Ground-state energy of a 3:2 mixture of parallel dipoles with Z = 1 and 3 in 2 dimensions

Classical parallel dipoles of the species P and Q, with moments Z = 1 and 3, fill a plane in the proportions 3:2. The pair energy is Z_i Z_j/r³. The dipoles are normal to the plane, and there is one per unit area on average. Bound E₀, the infimum of the energy per formula unit P₃Q₂ over all periodic arrangements, with any cell.

Bounds are rounded outwards (lower ones down, upper ones up). Gaps and other differences come from the printed bounds.

Write 1/r³ = (2/√π) ∫ √τ exp(−τr²) dτ. Each Gaussian is nonnegative and so is its transform, so it contributes at least the larger of 0 and ½[(81/5)π/τ − 21], from the mean density and ΣZ² = 21. They cross at τ = (27/35)π. Integrating gives Onsager's smearing bound, E₀ ≥ (4π/3) × 21 × (27/35)^(3/2) ≥ 59.60.

A crystal with the energy ε per particle at density 1 has ερ^(3/2) at density ρ. Coexisting crystals at equal pressure then have the mean energy ⟨ε^(2/5)⟩^(5/2), so the table gives ε^(2/5). It has the pure crystals and the best compounds tried (overall or for this composition), whose free parameters are tuned within a range.
formula | structure type | if unmixed | change | value, at most
P | triangular | – | – | 1.816362
Q | triangular | – | – | 4.374208
PQ | checkerboard | 3.095285 | −0.0082 | 3.087073
PQ | alternating rows (b/a = 1.3) | 3.095285 | −0.0067 | 3.088551
PQ₂ | double rows (b/a = 4.1) | 3.521593 | −0.0059 | 3.515678
P₂Q | double rows (b/a = 2.43) | 2.668977 | −0.012 | 2.657267
P₂Q | centred honeycomb | 2.668977 | −0.011 | 2.657773
P₄Q | squares in squares | 2.327931 | −0.011 | 2.317304
The lowest combination with the right composition is (4/3) P₂Q + (1/3) PQ₂, with E ≤ 67.303. Here P₂Q is c2mm with a = 1.523 and b/a = 2.429, P at (0, 0.306), Q at (0, 0). Here PQ₂ is c2mm with a = 1.348 and b/a = 4.101, Q at (0, 0.352), P at (0, 0).

More generally, replace each pair energy by a smooth h_ij(r) that is no larger. If the matrix of Fourier transforms ĥ_ij(k) is positive semidefinite, the sum of h over all pairs and self-pairs is a sum of squares over k, so keeping k = 0 alone gives E₀ ≥ [Σ n_i n_j ĥ_ij(0)/5 − Σ n_i h_ii(0)]/2, where n = 3, 2. A semidefinite program takes h_ij as a Gaussian-smoothed pair energy plus a polynomial in r² times a Gaussian, and interval arithmetic verifies it. Its dual is the relaxed optimum, a set of neighbour shells (uncertified, and counted only above 0.02 neighbours) that no crystal need have. The table has the nearest shell of each kind of pair. Gaps are relative to the size of the upper bound.
method | P around P | Q around P | Q around Q | lower bound | gap | seconds (per Gaussian width)
Gaussians | – | – | – | 59.60 | 11% | –
degree 3 | 1.66 at 0.92 | 4.08 at 1.11 | 1.84 at 1.36 | 66.514 | 1.2% | 0.6
degree 7 | 1.56 at 0.91 | 3.71 at 1.09 | 1.67 at 1.33 | 66.839 | 0.69% | 0.9
degree 15 | 1.57 at 0.91 | 3.68 at 1.09 | 1.63 at 1.32 | 66.859 | 0.66% | 1.9
degree 25 | 1.57 at 0.91 | 3.68 at 1.09 | 1.63 at 1.32 | 66.860 | 0.66% | 4.2
So 66.860 ≤ E₀ ≤ 67.303. For comparison, P₂Q has 2 P around P at 0.87, 2 Q around P at 1.05 and 2 Q around Q at 1.52; PQ₂ has 2 P around P at 1.35, 4 Q around P at 1.06 and 2 Q around Q at 1.31.

Do the species mix? For one species with Z = 1 at density 1, the same method proves an energy ε of at least 4.4463725 per particle. By scaling, a fully separated state, whatever its crystals, has E ≥ 5[Σ n (Z²ε)^(2/5)/5]^(5/2) ≥ 67.932, and the pure crystals above give E ≤ 67.933. The combination above is lower, so mixing saves between 0.629 and 1.073 per formula unit.